Carrying a lower bound's operators from one molecule to another: the out-of-plane π electrons of the molecule BC#C with its C2–C3–H6 angle at 85°

The molecule C₂H₃B (SMILES BC#C, with its heavy atoms numbered from the left), with its C2–C3–H6 angle set to 85°. Bond lengths in Å: C2–C3 1.21. We keep 2 electrons in 3 localized RHF/cc-pVDZ orbitals, and freeze the other 18. Filled in the mean field: 1 = π(C2–C3). Empty: 2 = p(B), 3 = π*(C2–C3).

Let a_p and b_p remove an up and a down electron from orbital p, and E_pq = a_p†a_q + b_p†b_q. Then H = Σ h_pq E_pq + ½ Σ (pq|rs) (E_pq E_rs − δ_qr E_ps) is defined by these rounded integrals, with h_pq = h_qp and (pq|rs) = (qp|rs) = (rs|pq). Any others are set to zero. That can drop small repulsion integrals, apart from their mean field, which we add to h. With that and the rounding, this H is only a model of the active space. Energies are in millihartree.
h11 = −905, h22 = −386, h33 = −488, h12 = 61, h13 = −38, h23 = −78
(11|11) = 462, (11|22) = 286, (11|33) = 456, (22|22) = 470, (22|33) = 244, (33|33) = 536
(12|12) = 36, (13|13) = 115, (23|23) = 10
(11|12) = −61, (11|13) = 38, (11|23) = −21, (22|12) = 46, (22|13) = 56, (22|23) = −12, (33|12) = −69, (33|13) = −39, (33|23) = −4
(12|23) = 7, (13|23) = −30

E₀ is the lowest energy of this finite-basis H for N↑ = 1 up and N↓ = 1 down electrons. Write u_p = a_p†a_p and d_p = b_p†b_p for the occupations. ⟨H⟩ is linear in the moments, the expectation values of normal-ordered products, which make up the reduced density matrices (RDMs). As H is real, we can take the state to be real, so that a product and its adjoint have the same moment. We also average every state over exchanging up and down, so that ⟨d1⟩ = ⟨u1⟩ and so on. Minimizing ⟨H⟩ over all values of the moments that meet a chosen set of necessary conditions is a semidefinite program, and gives a lower bound (the variational 2-RDM method, or bootstrap).

The N-representability conditions that we impose are:
- Sum rules: ⟨(N↑ − 1)X⟩ = ⟨(N↓ − 1)X⟩ = 0, where X is 1, a_p†a_q or b_p†b_q.
- Box bounds: a product of occupations has a moment between 0 and 1, and any other moment is within ±0.5.
- ⟨A†A⟩ ≥ 0 for each single operator A that is a product of one or two creators or annihilators.
- The square O†O has ⟨O†O⟩ ≥ 0 for every real combination O of the operators in a chosen basis, so that their moment matrix ⟨A†B⟩ is positive semidefinite. It has a block for each way of changing N↑ and N↓, up to exchanging them: a†a (with b†b and 1), a†b, aa, ba, a†a†, a†b†, a and a†. Complete blocks give the P (pair), Q (hole pair) and G (particle–hole) conditions. With only two electrons, P alone would already be exact.

This H is small enough to diagonalize, so we do that first. To make a trial state, we take the main kets of the exact lowest state, and optimize and round their amplitudes. This trial state, which we don't normalize, gives an upper bound. In its kets, pq creates the singlet pair a_p†b_q† + a_q†b_p†, and pp creates a_p†b_p†.
ψ = 200|11⟩ − 26|33⟩ − 7|22⟩ − 4|13⟩ − 4|23⟩
Its energy is U ≈ −1364.324, and its correlation energy, counted from its first ket, is 16.3. The orbitals hold 1.96, 0.00 and 0.03 electrons, each rounded separately. By the gap we mean U minus the lower bound, and by a gain or loss a rise or fall of the lower bound. We also solve with complete blocks beforehand, and use that bound and E₀ to judge our progress and decide when to stop.

We start with an empty basis. The bound is then −2452.

At each step we look for single operators or small groups that would rule out the current minimizer, and shortlist them, mainly by cheap estimates that use ψ. We try each candidate by solving again, and keep the one that raises the bound most per operator. Those that we show or work through are picked afterwards: the winner, and a sample that favours large gains and violations. Choices are made before rounding, and ties or very near ties are broken arbitrarily. Gains, losses and computed bounds follow from the rounded gaps, so a very small gain or loss shows as zero. Moments, matrix entries, weights and other diagnostics are each rounded from unrounded values, so they can disagree in the last digits, or show as zero when small. Numbers are computed in floating point unless they are called proved. Proved bounds are rounded outwards, and the windows between them come from the printed numbers, as do percentages. By the minimizer we mean the optimal moments, taken near their analytic centre if they aren't unique.

In tables, O combines the new operators, and perhaps some already in the basis, so that its square has a negative average at the minimizer.

Steps 1 to 6, showing only what we keep:
step | gap | add | O | ⟨O†O⟩ | in ψ | gain
1 | 1088 | a1†a2, d2 | a1†a2 + d2 | −1.0 | <0.01 | 214
2 | 874 | a1†a3 | a1†a2 − a1†a3 | −1.0 | 0.01 | 216
3 | 658 | d3 | a1†a2 − d3 | −1.0 | 0.02 | 170
4 | 488 | b1†b3 | a1†a3 + b1†b3 | −1.0 | 0.04 | 115
5 | 373 | a2†a3 | a2†a3 − b1†b3 | −1.0 | 0.03 | 94
6 | 278.7 | b3†b1 | a1†a3 + 0.4 b3†b1 | −0.24 | 0.072 | 132.2

The dual solution is a certificate: it writes ⟨H⟩ as the bound plus nonnegative terms, such as weighted squares. A term's slack is its value in ψ, so the slacks add up to the gap and show where the bound, or ψ, falls short. In a tight certificate, an operator's square can therefore have a large weight only if the operator nearly annihilates ψ. A certificate's split into squares isn't unique, so squares that we quote in different places can come from different splits.

Step 7. The gap is 146.5. We try 22 candidates, and show 8.
Terms with most slack, taking at most one from each block: 72(0.5 + ⟨a1†b2†b1a2⟩) has 36; 72(0.5 + ⟨a1†b1†b2a2⟩) has 34.
(a) The minimizer has ⟨a1†b2†b3a2⟩ = −0.5 (0.00 in ψ; coefficient 28 in ⟨H⟩, counting every term with this moment), ⟨u2⟩ = 0.03, ⟨u1u2⟩ = 0 and ⟨u2u3⟩ = 0. For O = a1†a2 + b3†b2,
⟨O†O⟩ = [⟨u2⟩ − ⟨u1u2⟩] + [⟨u2⟩ − ⟨u2u3⟩] + 2⟨a1†b2†b3a2⟩ = 0.03 + 0.03 − 1.00 = −0.94, against 0.003 in ψ.
Adding b3†b2 would constrain ⟨a1†b2†b3a2⟩ and ⟨a2†b2†b3a3⟩, whose box-bound terms have slack 14 + 10 = 24. It gains 25.6.
(b) The minimizer has ⟨a1†b2†b1a2⟩ = −0.5 (0.00 in ψ; coefficient 72 in ⟨H⟩). For O = a1†a2 + b1†b2,
⟨O†O⟩ = 2[⟨u2⟩ − ⟨u1u2⟩] + 2⟨a1†b2†b1a2⟩ = 0.06 − 1.00 = −0.94, against 0.003 in ψ.
Adding b1†b2 would constrain ⟨a1†b2†b1a2⟩ and ⟨a1†b3†b2a2⟩, whose box-bound terms have slack 36 + 14 = 50. It gains 50.3.
Gains from other candidates: a2†a1 → 7.4; d1 → 15.2; b2†b3 → 24.0; a1†b1 and a2†b2 → 32.3; b2a1 and b1a2 → 36.0; b3a1 and b2a2 → 14.0.
We keep b1†b2, which moves an electron from p(B) to π(C2–C3). Since b1†b2 takes an electron from the nearly empty p(B), it nearly annihilates ψ, and its square averages to only 0.0016 there. The new certificate has b1†b2 in the square of b1†b2 + 0.81 d2 − 0.79 d3 + 0.57 a1†a2 + …, with weight 63, and its cross terms with b1†b2 supply all of the coefficient 72 of ⟨a1†b2†b1a2⟩ in ⟨H⟩.

Step 8. The gap is 96.2. We try 23 candidates, and show 9.
Terms with most slack: 72(0.5 + ⟨a1†b1†b2a2⟩) has 34; the square of a1†a3 − 0.62 a2†a3 + 0.52 b3†b1 + 0.43 b1†b3 + … with weight 142 has 22; 28(0.5 + ⟨a1†b2†b3a2⟩) has 14.
(a) The minimizer has ⟨a1†b2†b3a2⟩ = −0.5 (0.00 in ψ; coefficient 28 in ⟨H⟩), ⟨u2⟩ = 0.03, ⟨u1u2⟩ = 0 and ⟨u2u3⟩ = 0. For O = a1†a2 + b3†b2,
⟨O†O⟩ = [⟨u2⟩ − ⟨u1u2⟩] + [⟨u2⟩ − ⟨u2u3⟩] + 2⟨a1†b2†b3a2⟩ = 0.03 + 0.03 − 1.00 = −0.94, against 0.003 in ψ.
Adding b3†b2 would constrain ⟨a1†b2†b3a2⟩ and ⟨a2†b2†b3a3⟩, whose box-bound terms have slack 14 + 10 = 24. It gains 27.0.
(b) The minimizer has ⟨a1†b1†b2a2⟩ = −0.5 (−0.03 in ψ; coefficient 72 in ⟨H⟩) and ⟨u1⟩ = 0.87. For O = a1†a2 + 0.5 b2†b1,
⟨O†O⟩ = [⟨u2⟩ − ⟨u1u2⟩] + 0.25[⟨u1⟩ − ⟨u1u2⟩] + ⟨a1†b1†b2a2⟩ = 0.03 + 0.22 − 0.50 = −0.25, against 0.21 in ψ.
Adding b2†b1 would constrain ⟨a1†b1†b2a2⟩ and ⟨a1†b2†b3a2⟩, whose box-bound terms have slack 34 + 14 = 48. It gains 34.7.
(c) The minimizer has ⟨u3⟩ = 0.10, ⟨u1d3⟩ = 0.07 and ⟨u2d2⟩ = 0. For O = a1†b3 − a2†b2,
⟨O†O⟩ = [⟨u3⟩ − ⟨u1d3⟩] + [⟨u2⟩ − ⟨u2d2⟩] + 2⟨a1†b2†b3a2⟩ = 0.03 + 0.03 − 1.00 = −0.94, against 0.017 in ψ.
Adding a1†b3 and a2†b2 would constrain ⟨a1†b2†b3a2⟩, whose box-bound term has slack 14. They gain 12.9.
Gains from other candidates: a2†a1 → 34.1; a3†a2 → 23.2; a2†b3 and a3†b2 → 9.9; b2a1 and b3a2 → 13.9; b1a2 and b2a3 → 13.9; b2a2 and b3a3 → 10.0.
We keep b2†b1, which moves an electron from π(C2–C3) to p(B).

Steps 9 to 15, showing only what we keep:
step | gap | add | O | ⟨O†O⟩ | in ψ | gain
9 | 61.5 | b3†b2 | a2†a3 + b3†b2 | −0.81 | 0.028 | 31.7
10 | 29.83 | a3†a2 | a3†a2 + b3†b2 | −1.0 | <0.01 | 14.16
11 | 15.67 | 1 | a1†a3 + 0.5 b1†b3 + 0.3 b3†b1 + 0.3 | −0.086 | 0.11 | 8.72
12 | 6.95 | a3†a1 | b1†b3 − 0.6 a2†a3 + 0.2 a3†a1 | −0.013 | 0.011 | 1.84
13 | 5.11 | b1a1, b2a2, b3a3 | b3a3 + 0.8 b2a2 + 0.2 b1a1 | −0.067 | 0.0017 | 3.74
14 | 1.369 | u3 | a1†a3 + 0.9 u3 − 0.9 d3 − 0.8 a3†a2 + 0.1 b3†b1 | −0.0054 | 0.0019 | 0.963
15 | 0.406 | b2a1 | b2a1 + b2a2 − 0.3 b3a3 | −0.0029 | 0.00002 | 0.259

With 18 operators added, the gap is 0.147. We stop here, and accept this gap against the 0.015 that complete blocks would leave. We try removing each operator in turn, but drop none.

The sum-of-squares certificate for the conditions that we chose, rounded to rational numbers and verified in exact arithmetic, proves E₀ ≥ −1364.472. These are some of its main squares:
weight | operator | slack
374 | b1†b3 − 0.5 u3 + 0.37 d3 − 0.35 b1†b2 + … | 0.032
365 | b3a3 − 0.24 b2a1 + 0.13 b1a1 | 0.001
236 | a1†a2 + 0.59 u3 − 0.55 d3 − 0.53 a3†a2 + … | 0.045
133 | b3†b2 − 0.91 a1†a3 − 0.27 a2†a3 − 0.22 d2 + … | 0.029
Since b1†b3 takes an electron from the nearly empty π*(C2–C3), it nearly annihilates ψ, and its square averages to only 0.017 there.
To see why b3a3 and b1a1 go together, note that b3a3|33⟩ = b1a1|11⟩. These kets have amplitudes −26 and 200 in ψ, so they cancel in b3a3 + 0.13 b1a1. Its square averages to 0 in ψ, against 0.017 for b3a3 alone.

With the trial state, we have proved −1364.472 ≤ E₀ ≤ −1364.324, a window of 0.148, or 0.91% of ψ's correlation energy. Our earlier diagonalization gave E₀ ≈ −1364.339, so the lower bound is off by 0.133 and the upper by 0.015.

The next molecule: Isocyanic acid (CHNO, SMILES N=C=O), with its N–C bond stretched from 1.19 to 1.95 Å. It lies in the xy plane. Bond lengths in Å: C–O 1.15. We keep 2 electrons in 3 localized RHF/6-31G* orbitals, and freeze the other 20. Filled in the mean field: 1 = πz(C–O). Empty: 2 = p(N), 3 = πz*(C–O). We choose molecules whose active orbitals, when localized, have the same pattern of σ and π bonds, if any. We number each one's orbitals to match the last as well as we can, by their integrals and mean-field density, and carry each operator over by those numbers. H now has these integrals:
h11 = −1289, h22 = −255, h33 = −710, h13 = 113
(11|11) = 651, (11|22) = 216, (11|33) = 515, (22|22) = 698, (22|33) = 296, (33|33) = 560
(12|12) = 2, (13|13) = 133, (23|23) = 11
(11|13) = −113, (22|13) = 46, (33|13) = 26
(12|23) = 4

As before, we first diagonalize H, solve with complete blocks, and make a trial state:
ψ = 100|11⟩ − 13|33⟩ + 3|13⟩
Its energy is U ≈ −1944.355, and its correlation energy, counted from its first ket, is 17.4. The orbitals hold 1.97, 0.00 and 0.03 electrons.

With the same 18 operators, the bound is −1944.458 and the gap is 0.103. This is what removing some of them would lose, for the last H and for this one:
operator | loss before | loss now
a1†a3 | 112.1 | 172.9
u3 | 0.749 | 0.924
d2 | 54.0 | 317
b3†b2 | 10.06 | 11.00
b2a2 | 1.317 | 0.013
b3a3 | 2.492 | 4.46

We add nothing here, and accept this gap against the 0.001 that complete blocks would leave. We try removing each operator in turn, and drop b2†b1 and b2a1, which add little. The gap is then 0.103.

The sum-of-squares certificate for the conditions that we chose, rounded to rational numbers and verified in exact arithmetic, proves E₀ ≥ −1944.459. These are some of its main squares:
weight | operator | slack
987 | b1†b2 − 0.26 b3†b2 + … | 0.001
566 | a1†a3 + 0.61 d3 + 0.54 d2 − 0.44 u3 + … | 0.102
477 | b3a3 + 0.13 b1a1 | 0.0005
13 | b3†b2 + 0.93 a3†a2 + 0.25 a1†a2 + … | <0.0001
Note that b3a3|33⟩ = b1a1|11⟩. These kets have amplitudes −13 and 100 in ψ, so they cancel in b3a3 + 0.13 b1a1. Its square averages to 0 in ψ, against 0.017 for b3a3 alone.

With the trial state, we have proved −1944.459 ≤ E₀ ≤ −1944.354, a window of 0.105, or 0.60% of ψ's correlation energy. Our earlier diagonalization gave E₀ ≈ −1944.356, so the lower bound is off by 0.103 and the upper by 0.002.

The next molecule: The cation C₂H₃Si⁺ (SMILES C1=C[SiH+]1, with its heavy atoms numbered from the left), with its C2–H5 bond stretched from 1.08 to 1.75 Å. Bond lengths in Å: C1–C2 1.37; C2–Si, C1–Si 1.84. We keep 2 electrons in 3 localized RHF/cc-pVDZ orbitals, and freeze the other 26. Filled in the mean field: 1 = π(C1–C2–Si). Empty: 2 = p(Si), 3 = π*(C1–C2). H now has these integrals:
h11 = −1050, h22 = −688, h33 = −737, h12 = 53, h13 = −2, h23 = 4
(11|11) = 411, (11|22) = 300, (11|33) = 430, (22|22) = 347, (22|33) = 283, (33|33) = 497
(12|12) = 52, (13|13) = 112, (23|23) = 34
(11|12) = −53, (11|13) = 2, (11|23) = −4, (22|12) = 28, (22|13) = 3, (33|12) = −86, (33|13) = −8
(12|13) = −3, (12|23) = 3, (13|23) = −60

As before, we first diagonalize H, solve with complete blocks, and make a trial state:
ψ = 200|11⟩ − 30|33⟩ − 13|22⟩ − 2|12⟩ + |23⟩
Its energy is U ≈ −1709.474, and its correlation energy, counted from its first ket, is 20. The orbitals hold 1.95, 0.01 and 0.04 electrons.

With the same 16 operators, the bound is −1714.58 and the gap is 5.11. This is what removing some of them would lose, for the last H and for this one:
operator | loss before | loss now
1 | 1.659 | 0.59
a1†a2 | 2.000 | 210.3
a3†a2 | 11.00 | 34.1
u3 | 0.924 | 0.27
b1†b2 | 10.00 | 57.7
b1†b3 | 129.3 | 167.0
b3†b1 | 1.209 | 1.55
d3 | 0.992 | 2.60
b1a1 | 6.45 | 46.3
b2a2 | 2.002 | 44.8

Step 1. The gap is 5.11. We try 22 candidates, and show 9.
Slack in each block or other part of the certificate, leaving out any that rounds to zero: a†a 3.6, ba 1.5.
(a) The minimizer has ⟨d2a1†a2⟩ = −0.025 (0.001 in ψ; coefficient 112 in ⟨H⟩), ⟨a1†b1†b2a2⟩ = −0.15 (−0.06 in ψ; coefficient 104 in ⟨H⟩), ⟨u1d1⟩ = 0.95, ⟨u1d2⟩ = 0, ⟨u2d2⟩ = 0.024 and ⟨d1a1†a2⟩ = −0.03. For O = b2a1 + b2a2 + 0.2 b1a1,
⟨O†O⟩ = ⟨u1d2⟩ + ⟨u2d2⟩ + 0.04⟨u1d1⟩ + 2⟨d2a1†a2⟩ + 0.4⟨d1a1†a2⟩ + 0.4⟨a1†b1†b2a2⟩ = 0.000 + 0.024 + 0.038 − 0.050 − 0.012 − 0.060 = −0.060, against 0.015 in ψ.
Adding b2a1 gains 3.90.
(b) The minimizer has ⟨u1⟩ = 0.95, ⟨u2⟩ = 0.027 and ⟨a1†a2⟩ = −0.04. For O = a1†b2 − a2†b2 − 0.2 a2†b1,
⟨O†O⟩ = [⟨u2⟩ − ⟨u1d2⟩] + [⟨u2⟩ − ⟨u2d2⟩] + 0.04[⟨u1⟩ − ⟨u1d2⟩] + 2⟨d2a1†a2⟩ + 0.4⟨a1†b1†b2a2⟩ + 0.4[⟨a1†a2⟩ − ⟨d2a1†a2⟩] = 0.027 + 0.003 + 0.038 − 0.050 − 0.060 − 0.006 = −0.048, against 0.015 in ψ.
Adding a1†b2, a2†b1 and a2†b2 gains 3.08.
(c) For O = b1a2 + 0.6 b2a2,
⟨O†O⟩ = ⟨u1d2⟩ + 0.36⟨u2d2⟩ + 1.2⟨d2a1†a2⟩ = 0.000 + 0.009 − 0.030 = −0.021, against 0.0023 in ψ.
Adding b1a2 gains 3.90.
Gains from other candidates: a2†a1 → 1.00; u2 → 0.89; b2†b1 → 3.80; b2†b3 → 0.22; a1†b1 and a2†b2 → 0.10; b2a1 and b1a2 → 4.52.
We keep b2a1, which takes a pair from π(C1–C2–Si) and p(Si). The new certificate has b2a1 in the square of b2a1 + 0.87 b2a2 − 0.27 b3a3 + 0.04 b1a1, with weight 200, and its cross terms with b2a1 supply −108 of the coefficient −240 of ⟨a1†b2†b3a3⟩ in ⟨H⟩.

Step 2. The gap is 1.207. We try 18 candidates, and show 9.
Slack by part: a†a 1.10, ba 0.11.
(a) The minimizer has ⟨a1†b2†b1a2⟩ = −0.0065 (0.000 in ψ; coefficient 104 in ⟨H⟩), ⟨a1†b1†b2a2⟩ = −0.078 (−0.063 in ψ; coefficient 104 in ⟨H⟩), ⟨u1⟩ = 0.97, ⟨u2⟩ = 0.0075 and ⟨u1u2⟩ = 0. For O = b1†b2 + 0.6 a1†a2 + 0.1 a2†a1,
⟨O†O⟩ = 1.36[⟨u2⟩ − ⟨u1u2⟩] + 0.01[⟨u1⟩ − ⟨u1u2⟩] + 1.2⟨a1†b2†b1a2⟩ + 0.2⟨a1†b1†b2a2⟩ = 0.0102 + 0.0097 − 0.0078 − 0.0156 = −0.0035, against 0.0030 in ψ.
Adding a2†a1 gains 0.719.
(b) The minimizer has ⟨a1†b2†b1a2⟩ = −0.006 (0.000 in ψ; coefficient 104 in ⟨H⟩) and ⟨u1⟩ = 0.967 (0.974 in ψ). For A = a1†b1, B = a2†b2 and C = a1†b2,
⟨A†A⟩ = ⟨u1⟩ − ⟨u1d1⟩ = 0.002
⟨A†B⟩ = −⟨a1†b2†b1a2⟩ = 0.0065, ⟨B†B⟩ = ⟨u2⟩ − ⟨u2d2⟩ = 0.001
⟨A†C⟩ = ⟨a1†a2⟩ − ⟨d1a1†a2⟩ = 0.004, ⟨B†C⟩ = −⟨d2a1†a2⟩ = 0.000, ⟨C†C⟩ = ⟨u2⟩ − ⟨u1d2⟩ = 0.01
So O = A − B − 0.3C has ⟨O†O⟩ = −0.012, against less than 0.0001 in ψ.
Adding a1†b1, a1†b2 and a2†b2 gains 0.511.
(c) The minimizer has ⟨u1d2⟩ = 0.0007. For O = b2a1 + b1a2,
⟨O†O⟩ = 2⟨u1d2⟩ + 2⟨a1†b2†b1a2⟩ = 0.0014 − 0.0130 = −0.0116, against 0.0004 in ψ.
Adding b1a2 gains 0.620.
Gains from other candidates: b2†b1 → 0.672; b2†b3 → 0.106; a1†b1 and a2†b2 → 0.398; a1†b2 and a3†b3 → 0.053; b3a1, b3a2 and b2a3 → 0.656; b2a3 → 0.081.
We keep a2†a1, which moves an electron from π(C1–C2–Si) to p(Si). Note that b1†b2|22⟩ = a2†a1|11⟩. These kets have amplitudes −13 and 200 in ψ, so they cancel in b1†b2 + 0.065 a2†a1. Its square averages to 0.00012 in ψ, against 0.0042 for b1†b2 alone. The new certificate has a2†a1 in the square of b1†b2 − 0.54 u3 + 0.5 d3 + 0.07 a2†a1 + …, with weight 158, and its cross terms with a2†a1 supply 21 of the coefficient 104 of ⟨a1†b1†b2a2⟩ in ⟨H⟩.

Step 3. The gap is 0.488. We try 21 candidates, and show 9.
Slack by part: box bounds 0.001, single operators 0.001, a†a 0.479, ba 0.007.
Terms with most slack: the square of b1†b3 + 0.44 a1†a3 − 0.24 a2†a3 − 0.18 a3†a2 + … with weight 368 has 0.31.
add | O | ⟨O†O⟩ | in ψ | gain
b2†b1 | a1†a2 + b1†b2 + 0.07 a2†a1 + 0.07 b2†b1 | −0.0014 | 0.00049 | 0.089
b2†b3 | a3†a2 + b3†b2 − 0.4 a2†a3 − 0.4 b2†b3 | −0.0010 | 0.00036 | 0.087
a1†b1, a2†b2 | a2†b2 − 0.9 a1†b1 | −0.0017 | 0.00038 | 0.034
a1†b2, a2†b1, a3†b3 | a1†b2 + a3†b3 − 0.1 a2†b1 | −0.0056 | 0.0012 | 0.334
b3a1 | b3a1 − 0.9 b2a1 | −0.0017 | 0.00008 | 0.007
b3a1, b2a3 | b2a3 − 0.9 b3a1 | −0.0074 | 0.00002 | 0.415
b1a2 | b2a1 + b1a2 | −0.0025 | 0.00039 | 0.221
b3a2, b1a3 | b3a2 − 0.9 b1a3 | −0.0074 | 0.00002 | 0.425
b3a2, b2a3 | b3a2 + b2a3 | −0.0045 | 0.00010 | 0.243
We keep b1a2, which takes a pair from π(C1–C2–Si) and p(Si). The new certificate has b1a2 in the square of b1a2 + 0.72 b2a2 + 0.59 b2a1 − 0.43 b3a3 + …, with weight 111, and its cross terms with b1a2 supply −95 of the coefficient −240 of ⟨a1†b2†b3a3⟩ in ⟨H⟩.

With 3 operators added, the gap is 0.267. We stop here, and accept this gap against the 0.010 that complete blocks would leave. We try removing each operator in turn, but drop none.

The sum-of-squares certificate for the conditions that we chose, rounded to rational numbers and verified in exact arithmetic, proves E₀ ≥ −1709.741. These are some of its main squares:
weight | operator | slack
419 | b1†b3 + 0.57 b3†b2 − 0.36 a2†a3 + 0.26 a1†a3 + … | 0.147
373 | b2a2 + 0.4 b3a3 + 0.22 b2a1 + 0.22 b1a2 + … | <0.0001
91 | b3†b2 − 0.82 a1†a3 + 0.43 a3†a2 − 0.33 a2†a3 + … | 0.104
53 | b1†b2 − 0.98 u3 + 0.96 d3 − 0.37 a1†a3 + … | 0.013

With the trial state, we have proved −1709.741 ≤ E₀ ≤ −1709.473, a window of 0.268, or 1.3% of ψ's correlation energy. Our earlier diagonalization gave E₀ ≈ −1709.484, so the lower bound is off by 0.257 and the upper by 0.011.

Here is a summary, with the gap that each H has if we give it the final basis, or complete blocks:
molecule | gap at first | added | dropped | kept | gap then | with the final basis | with complete blocks
1 | 1088 | 18 | 0 | 18 | 0.147 | 0.084 | 0.015
2 | 0.103 | 0 | 2 | 16 | 0.103 | 0.103 | 0.001
3 | 5.11 | 3 | 0 | 19 | 0.267 | 0.267 | 0.010